Error bounds on the occupation of 11a″ in cycloheptatriene

Cycloheptatriene, C₇H₈, has the SMILES C1=CC=CCC=C1, whose order numbers its heavy atoms. The conformer taken has these (x, y, z) in Å and their images under x → −x: C1 (−0.68, 0.38, −1.45), C3 (1.53, −0.21, −0.44), C4 (1.22, −0.34, 0.87), C5 (0, 0.31, 1.47), H on C1 (−1.18, 0.75, −2.34), H on C3 (2.49, −0.61, −0.79), H on C4 (1.88, −0.92, 1.52), H on C5 (0, 0.21, 2.56), H on C5 (0, 1.38, 1.23). Ĥ is the Coulomb Hamiltonian of 2 electrons (48 more are frozen) in 19 orbitals: 15a′² of Hartree–Fock (RHF) in cc-pVDZ, and the 18 virtual combinations closest to the STO-3G space. Its rounded integrals define a finite-basis problem, not the continuum one. Energies are in mEh, with totals counted from E(RHF) = −269.703 Eh. The lowest Fock levels are 15a′ −300, 11a″ 196, 16a′ 287, 12a″ 399 and 17a′ 514 (59% on H). Percentages are uncertified weights of orbitals on atoms (all H together) and, below, of vectors in excitations i → a of the RHF determinant (only the largest are listed).

ψ is the lowest of 100 ¹A′ states (in Cs), and A is the occupation of 11a″, the number of electrons in that orbital. Operators are projected on these states. Enclose ⟨A⟩ in ψ from the means E, a and standard deviations σ, Δ of Ĥ, A in trial states φ: the normalized Møller–Plesset wavefunctions through a given order. A sharp floor under the second level may be used. Bounds are rounded outwards. Widths are taken from the printed bounds; other table entries, intermediate steps and diagnostics use unrounded values.

As an exception, ratios quoted in the text come from the printed numbers. Bounds on sin θ are rounded up, and the worst-case cos θ down.

The one-electron matrix of A has the rounded eigenvalues 0 (×18), 1. Filling the unrounded ones from either end with 1 pair gives A₋ = 0 ≤ A ≤ A₊ = 2. The determinant is an eigenstate of A, with Δ = 0, and its σ² = 97.1² is 30% 15a′² → 11a″², 25% 15a′² → 16a′² and 21% 15a′² → 12a″². The second ¹A′ level (85% 15a′ → 16a′), rounded down, is β = 379. A verified Cholesky factorization of Ĥ − β plus a rank-one term proves that only ψ lies below it (this step needs the whole matrix, and is not timed below).

Write ψ = φ cos θ + χ sin θ, with χ ⊥ φ. Any admixture of levels above β adds to the spread of φ's energy, so (Temple, Eckart) tan θ ≤ σ/(β − E), which for order 1 is 23.01/(379 + 9.3): at worst, sin θ = 0.0592 and cos θ = 0.9982. If B ⪰ 0 has mean b in φ, Cauchy–Schwarz gives ⟨B⟩ ≥ ⟨ψ|B|φ⟩²/b ≥ (b cos θ − Δ sin θ)²/b for a positive bracket (Weinhold). Here a = 0.006 and Δ = 0.1086. For B = A the bracket is 0.006×0.9982 − 0.1086×0.0592 = −0.0004, which adds nothing to A₋. For B = 2 − A the bracket is 1.994×0.9982 − 0.1086×0.0592 = 1.984, so ⟨A⟩ ≤ 2 − 1.984²/1.994 ≈ 0.026.

The same steps for each trial state, with the milliseconds taken to find it, give:
φ | dimension | ms | E | σ | a | Δ | sin θ ≤ | lower | upper
RHF | 1 | <0.1 | 0.0 | 97.1 | 0.000 | 0 | 0.249 | A₋ | 0.13
order 1 | 100 | <0.1 | −9.3 | 23.0 | 0.006 | 0.109 | 0.0592 | A₋ | 0.026
order 2 | 100 | 0.1 | −9.9 | 8.40 | 0.011 | 0.145 | 0.0216 | 0.005 | 0.019
order 3 | 100 | 0.2 | −10.0 | 3.78 | 0.0133 | 0.159 | 0.00972 | 0.0103 | 0.0166
order 4 | 100 | 0.2 | −10.1 | 1.81 | 0.0144 | 0.166 | 0.00465 | 0.0128 | 0.0160
order 6 | 100 | 0.3 | −10.1 | 0.434 | 0.01516 | 0.170 | 0.00112 | 0.01478 | 0.01555
order 8 | 100 | 0.4 | −10.1 | 0.106 | 0.01535 | 0.171 | 0.000273 | 0.01525 | 0.01545

The width at order 8 is 1.3% of 0.0154, the distance from RHF's 0 to the uncertified true 0.0154.

Diagonalization (uncertified) gives E₀ = −10.06 and ⟨A⟩ = 0.015409, and locates the slack. For some of the trial states, the table compares the bound on sin θ that an exact E₀ would allow with the true value, and then shows what the error χ is made of and how much it changes ⟨A⟩:
φ | E − E₀ | Eckart's √((E − E₀)/(β − E₀)) | true sin θ | χ | cosine of χ and (A − a)φ | linear term, sin 2θ ⟨χ, Aφ⟩ | ⟨A⟩ − a
order 1 | 0.78 | 0.045 | 0.036 | 98% doubles | 0.92 | 0.0072 | 0.0093
order 2 | 0.12 | 0.018 | 0.015 | 96% doubles | 0.93 | 0.0041 | 0.0044
order 3 | 0.026 | 0.0083 | 0.0071 | 94% doubles | 0.90 | 0.0020 | 0.0021
order 4 | 0.0061 | 0.0040 | 0.0035 | 92% doubles | 0.87 | 0.0010 | 0.0010
order 6 | 0.00036 | 0.00097 | 0.00086 | 89% doubles | 0.85 | 0.00025 | 0.00025

At order 2, the bound on sin θ is 1.4 times the truth: it allows for an error only 389 above E₀, while the root-mean-square excitation is 556.

With order 8's sin θ ≤ 0.000273, other observables are bounded too:
observable | range | RHF | a | Δ | lower | upper
dipole moment μ_y, Σqy over all charges q, about the centre of nuclear charge (in D) | [−9.9, 7.7] | −0.1327 | −0.1305 | 1.55 | −0.1314 | −0.1296
electron repulsion, Σ1/r_ij over pairs of the 2 active electrons (in Eh) | [0.12, 0.778] | 0.2827 | 0.265256 | 0.0711 | 0.265217 | 0.265295